A particle in a polyiamond of 16 triangles

·· ▲A ·· ▲B ·· ··
▲C ▼D ▲E ▼F ▲G ▼H
▼I ▲J ▼K ▲L ▼M ▲N
▲O ▼P ·· ·· ·· ··

These equilateral triangles of side 1 are joined along their common edges. Bound the lowest eigenvalue λ₁ of the continuum −∇² with hard walls. Then enclose the next levels.

Bounds are rounded outwards (lower ones down, upper ones up), and the tabulated levels μ are rounded down. Gaps and ratios come from the printed bounds.

The area is 4√3, so Faber–Krahn gives λ₁ ≥ 2.622. Along the three lattice directions, chord lengths ℓ are at most (4, 3, 3) in E, F and K; (4, 3, 2) in J; (3, 3, 2) in D, G, L and M. Each chord costs at least π²/ℓ², |∇ψ|² is 2/3 of the three squared derivatives' sum, and no triangle, listed or not, has a smaller Σ1/ℓ² than the first, so λ₁ ≥ (2π²/3)(1/16 + 1/9 + 1/9) ≥ 1.873.

Crouzeix–Raviart functions are linear on each triangle and match only at edge midpoints. Their lowest level μ obeys μu = 16u − 4s, where s sums u over the other edges of an edge's two triangles. By Collatz–Wielandt, the largest s/u for any positive u on the 17 inner edges bounds μ from below:

edge | u | s | s/u ≤
AD | 36 | 42 + 76 = 118 | 3.278
BF | 46 | 84 + 67 = 151 | 3.283
CD | 42 | 36 + 25 + 76 = 137 | 3.262
CI | 25 | 42 + 40 = 82 | 3.280
DE | 76 | 36 + 42 + 84 + 88 = 250 | 3.290
EF | 84 | 46 + 76 + 88 + 67 = 277 | 3.298
EK | 88 | 76 + 84 + 69 + 61 = 290 | 3.296
FG | 67 | 46 + 84 + 37 + 54 = 221 | 3.299
GH | 37 | 67 + 54 = 121 | 3.271
GM | 54 | 67 + 37 + 44 + 30 = 178 | 3.297
IJ | 40 | 25 + 69 + 37 = 131 | 3.275
JK | 69 | 88 + 40 + 37 + 61 = 226 | 3.276
JP | 37 | 40 + 69 + 12 = 121 | 3.271
KL | 61 | 88 + 69 + 44 = 201 | 3.296
LM | 44 | 54 + 61 + 30 = 145 | 3.296
MN | 30 | 54 + 44 = 98 | 3.267
OP | 12 | 37 | 3.084

So μ ≥ 16 − 4×221/67 = 188/67, from FG. Liu's bound 1/λ₁ ≤ 1/μ + (0.1893h)² allows for what such functions miss on triangles of side h. With h = 1 it gives λ₁ ≥ 2.549. From above, take a continuous piecewise linear ψ with these values on the lattice with h = 1/2, where dots lie on the wall:

         ·       ·
       ·   ·   ·   ·
     ·   5   ·   5   ·   ·   ·
   ·   9  13  14  11   4   ·
 ·   7  15  18  16  10   ·
   ·   9  13  12   9   4   ·
     ·   5   ·   ·   ·   ·   ·
   ·   1   ·
 ·   ·   ·

With Σψ² = 2104 and Σψψ′ = 4825 over neighbouring pairs, λ₁ ≤ 32(6312 − 4825)/(6312 + 4825) ≤ 4.273. On finer meshes, the same two methods give:

h | edges | μ | lower | upper | gap/upper | time
1/2 | 82 | 3.403 | 3.302 | 4.265 | 23% | 8 ms
1/4 | 356 | 3.609 | 3.580 | 3.901 | 8.2% | 10 ms
1/8 | 1480 | 3.686 | 3.678 | 3.792 | 3.0% | 40 ms
1/16 | 6032 | 3.715 | 3.713 | 3.756 | 1.1% | 0.4 s (also bounding λ₂ to λ₉)

The finest mesh also proves λ₂ ≥ ρ = 7.14. For a normalized trial state u of energy Λ < ρ and a field σ with div σ = −Λu, let η² = ∫|σ − ∇u|². Lehmann–Goerisch gives 1/λ₁ ≤ 1/Λ + ρη²/(Λ²(ρ − Λ)).

degree | triangles | η² | lower | upper Λ | gap/upper | time
2 | 64 | 0.072 | 3.63 | 3.787 | 4.1% | 10 ms
4 | 64 | 0.0173 | 3.709 | 3.746 | 0.99% | 20 ms
2 | 156, graded | 0.012 | 3.720 | 3.746 | 0.69% | 20 ms
4 | 248, graded | 8.4×10⁻⁵ | 3.73426 | 3.73444 | 0.0048% | 40 ms

With λ₆ ≥ 17.9 and five trial states of degree 4, the matrix form of the same bound gives:

level | Liu, h = 1/16 | lower | upper | upper over λ₁'s
2 | 7.147 | 7.16965 | 7.16976 | 1.92
3 | 10.68 | 10.7657 | 10.7672 | 2.88
4 | 13.32 | 13.3797 | 13.3804 | 3.58
5 | 13.88 | 13.9455 | 13.9464 | 3.73